The one-dimensional soft-Coulomb model of H₄⁺

Three electrons on a continuous line repel by w(r) = 1/√(r² + 1), in atomic units. Fixed nuclei of charges 1, 1, 1 and 1 at x = −3.75, −1.75, 1.25 and 3.75 attract each with v(x) = −1/√((x + 3.75)² + 1) − 1/√((x + 1.75)² + 1) − 1/√((x − 1.25)² + 1) − 1/√((x − 3.75)² + 1). E is the lowest quartet, and E′ the second quartet. Nuclear repulsion is not included.

Bounds, including those on v, orbital energies and Onsager's cost, are rounded outwards (lower ones down, upper ones up). Gaps and the percentage recovered come from the printed numbers.

Cutting the line at ±15 with Neumann conditions can only lower E, and v ≥ −0.279 outside. With one, two or three electrons out there, their repulsion dropped and the rest bounded as below, the energy is at least −3.073 − 0.279 = −3.352, −1.737 − 2 × 0.279 = −2.295 or −3 × 0.279 = −0.837. So a lower bound for |x| < 15 holds on the whole line, up to −3.352.

At the nuclei, v(−3.75) = −1 − 1/√5 − 1/√26 − 1/√57.25 = −1.775, v(−1.75) = −1/√5 − 1 − 1/√10 − 1/√31.25 = −1.942, v(1.25) = −1/√26 − 1/√10 − 1 − 1/√7.25 = −1.884 and v(3.75) = −1/√57.25 − 1/√31.25 − 1/√7.25 − 1 = −1.682. Inside the cuts, orbitals 1 to 6 have energies of at least −1.737, −1.593, −1.337, −1.128, −0.826, −0.635. Dropping w gives E ≥ −1.737 − 1.593 − 1.337 = −4.667.

Onsager: w is positive definite, so the three electrons with countercharges 0.6, 0.7, 0.7 and 0.7 at −3.75, −1.75, 1.25 and 3.75 have energy ≥ 0, self-terms included. In place of their repulsion, v becomes −0.4/√((x + 3.75)² + 1) − 0.3/√((x + 1.75)² + 1) − 0.3/√((x − 1.25)² + 1) − 0.3/√((x − 3.75)² + 1), at a cost of ½(3 + 0.6² + 0.7² + 0.7² + 0.7²)w(0) + 0.42w(2) + 0.49w(2.5) + 0.49w(3) + 0.42w(5) + 0.49w(5.5) + 0.42w(7.5) ≤ 3.166. The new levels inside the cuts give E ≥ −0.541 − 0.434 − 0.289 − 3.166 = −4.430, recovering 28% of w's effect (about 0.844).

A preliminary trial state gives E ≤ −3.82. Bazley's inequality w ≥ P[P(w + c)⁻¹P]⁻¹P − c holds for any projection P and shift c > 0. If P keeps the orbital products with energy under the cutoff −3.82 + 3c, all others stay at or above −3.82, and a finite matrix gives the bound. Projected singly, the pairs in the orbitals (1,2,3), even or odd under exchange, would trade means for harmonic means:
pair | number | ⟨w⟩ | 1/⟨1/(w + 0.02)⟩ − 0.02
(1,2) odd | 1 | 0.430 − 0.147 ≈ 0.283 | 0.246
(1,3) odd | 1 | 0.401 − 0.081 ≈ 0.320 | 0.268
(2,3) odd | 1 | 0.409 − 0.104 ≈ 0.305 | 0.229
First order is about −4.667 + 0.283 + 0.320 + 0.305 ≈ −3.759. The cutoff −3.76 keeps eight quartets and gives −3.841. The best trial state's main configurations in the first eight orbitals have these uncertified weights.
orbitals | energy | in that matrix's lowest state | in the best trial state
(1,2,3) | −1.737 − 1.593 − 1.337 = −4.667 | 0.9073 | 0.8855
(1,3,4) | −1.737 − 1.337 − 1.128 = −4.202 | 0.0516 | 0.0644
(1,2,5) | −1.737 − 1.593 − 0.826 = −4.156 | 0.0291 | 0.0302
(1,2,4) | −1.737 − 1.593 − 1.128 = −4.458 | 0.0081 | 0.0098
(2,3,4) | −1.593 − 1.337 − 1.128 = −4.058 | 0.0037 | 0.0046
(3,4,5) | −1.337 − 1.128 − 0.826 = −3.291 | left out | 0.0015
(2,4,6) | −1.593 − 1.128 − 0.635 = −3.356 | left out | 0.0006
all others | – | 0.0002 | 0.0034

Rayleigh–Ritz with walls at ±15 gives upper bounds, and gaps are relative to w's effect, 0.844.
c | cutoff | Neumann states | lower | upper | gap | time
0.02 | −3.76 | 8 | −3.841 | −3.816 | 3.0% | 40 ms
0.15 | −3.37 | 23 | −3.829 | −3.817 | 1.4% | 40 ms
0.3 | −2.92 | 57 | −3.8256 | −3.8221 | 0.41% | 50 ms
0.7 | −1.72 | 272 | −3.82378 | −3.82309 | 0.082% | 80 ms
1.5 | 0.68 | 1310 | −3.823369 | −3.823275 | 0.011% | 0.89 s
With fewer states, Neumann cuts at ±5 give −3.978 inside but only −4.323 outside, and walls there give −3.612. Neumann cuts at ±8 give −3.825 inside and −3.653 outside, and walls there give −3.822. Altogether −3.823369 ≤ E ≤ −3.823275.

The same method encloses the other state.
state | bound without w (inside the cuts) | main orbitals and weight | lower | upper | minus E
second quartet | −4.458 | (1,2,4), 85% | −3.600411 | −3.600311 | [0.222864, 0.223058]

Moving the four nuclei gives:
spacings | nuclear repulsion | that plus E | E′ − E
1, 2, 1.5 | 2.5169 | [−1.87263, −1.87177] | [0.29103, 0.29243]
1.5, 2.5, 2 | 1.9972 | [−2.09875, −2.09824] | [0.27367, 0.27462]
2, 3, 2.5 | 1.6419973 | [−2.181372, −2.181277] | [0.222864, 0.223058]
2.5, 3.5, 3 | 1.3892 | [−2.19246, −2.19205] | [0.16539, 0.16631]
3.5, 4.5, 4 | 1.0581 | [−2.14165, −2.14152] | [0.08022, 0.08053]
So along this path the total has a local minimum between (2, 3, 2.5) and (3.5, 4.5, 4).